Rydberg blockade on an 11-site fragment of the face-centred cubic lattice, at detuning Δ = 2

Among 11 atoms, the blockaded pairs are 1–2, 1–3, 1–4, 2–3, 2–4, 3–4, 3–6, 3–7, 3–8, 4–7, 4–8, 5–6, 5–9, 5–10, 6–7, 6–9, 6–10, 6–11, 7–8, 7–10, 7–11, 8–11, 9–10, 10–11. No such pair may be doubly excited. In units of half the Rabi frequency, H = −Σ σˣᵢ − Δk on the allowed configurations, where k counts excited atoms and Δ = 2. Bound the lowest energy E₀.

Bounds, including those on Hψ/ψ, ⟨k⟩ and the cliques' levels, are rounded outwards (lower ones down, upper ones up). Widths come from the printed bounds.

Keeping the blockade only inside the cliques {1,2,3,4}, {5,6,9,10}, {7,8,11} enlarges the space, which can only lower the energy. Each clique is then a superatom whose drive grows as √size, with lowest level −(2 + √(4 + 4×4))/2 > −3.237 and −(2 + √(4 + 4×3))/2 = −3, so E₀ ≥ −2×3.237 − 3 = −9.474.

Off-diagonal elements are ≤ 0, so E₀ ≥ min Hψ/ψ for any ψ > 0 (Barta). The N(k) configurations with k excitations leave at most F(k) atoms free to be excited. Take ψ = 0.81ᵏ. Then Hψ/ψ (last column) is lowest for an excited set that leaves the most free:
k | N | such a set | its free atoms | F | −k/0.81 − 2k − 0.81F ≥
0 | 1 | {} | {1…11} | 11 | −8.91
1 | 11 | {1} | {5…11} | 7 | −8.91
2 | 31 | {1,8} | {5,6,9,10} | 4 | −9.71
3 | 20 | {1,5,7} | {} | 0 | −9.71
So this ψ gives E₀ ≥ −9.71. From above, ψ = 1ᵏ weights the rows by N×1ᵏ ≈ 1, 11, 31, 20. The unrounded weights give ⟨k⟩ ≥ 2.111, so E₀ ≤ −(2 + 2/1)⟨k⟩ ≤ −8.44.

Now let ψ be any function of k. Barta gives E₀ ≥ −9.56 if every ratio r(k) = ψ(k+1)/ψ(k) has F(k)r(k) ≤ 9.56 − 2k − k/r(k−1). Rounding each down:
  r(0) = 9.56/11 → 0.869
  r(1) = (9.56 − 2 − 1/0.869)/7 → 0.915
  r(2) = (9.56 − 4 − 2/0.915)/4 → 0.843
and finally 9.56 − 6 − 3/0.843 ≈ 0.0013 ≥ 0. This is a tridiagonal eigenproblem with squared off-diagonals (k+1)F(k) = 11, 14, 12. Rayleigh's upper bound replaces F(k) by its mean (k+1)N(k+1)/N(k), giving 11, 2²×31/11 ≈ 11.3, 3²×20/31 ≈ 5.81.

Or each excited atom brings its own factor:
atoms | neighbours | factor | true occupation ≈
1, 2, 5, 9 | 1: {2,3,4} | 0.92 | 0.32
8, 11 | 8: {3,4,7,11} | 1.03 | 0.31
4, 10 | 4: {1,2,3,7,8} | 0.73 | 0.05
3, 6 | 3: {1,2,4,6,7,8} | 0.73 | 0.05
7 | 7: {3,4,6,8,10,11} | 0.79 | 0.12
Of the 63 configurations, none is worse than the first of these three:
  none excited, all free: −4×0.92 − 4×0.73 − 0.79 − 2×1.03 ≥ −9.450
  {1,5,7} excited, none free: −6 − 2/0.92 − 1/0.79 ≥ −9.440
  {1,8,10} excited, none free: −6 − 1/0.92 − 1/1.03 − 1/0.73 ≥ −9.428
So E₀ ≥ −9.450, against −9.71 with one factor.

Barta's and Rayleigh's bounds, each optimized separately, with parameters counted after symmetry and widths relative to the 2.7923 that driving provably gains below −6:
  ψ(k), from the two tridiagonal eigenvalues (3 parameters): [−9.5579, −8.4950], 38%
  a factor per excited atom (5 parameters): [−9.4357, −8.7340], 25%
  × a function of k (7 parameters): [−9.2638, −8.7390], 19%
  × a factor per free atom (11 parameters): [−8.9135, −8.7890], 4.5%
  × second-neighbour pair factors (15 parameters): [−8.8880, −8.7894], 3.5%
  eigenvector (all 63 configurations): [−8.7924, −8.7923]

Eigenvectors also give E₀ ≥ −8.2448 at Δ = 1.75 and −9.3607 at 2.25. By concavity in Δ, the ground state's ⟨k⟩ lies between 4(8.7923 − 8.2448) = 2.19 and 4(9.3607 − 8.7923) = 2.2736. So a measurement finds one of the 20 maximum independent sets with probability ≥ ⟨k⟩ − 2 ≥ 0.19 (numerically 0.42).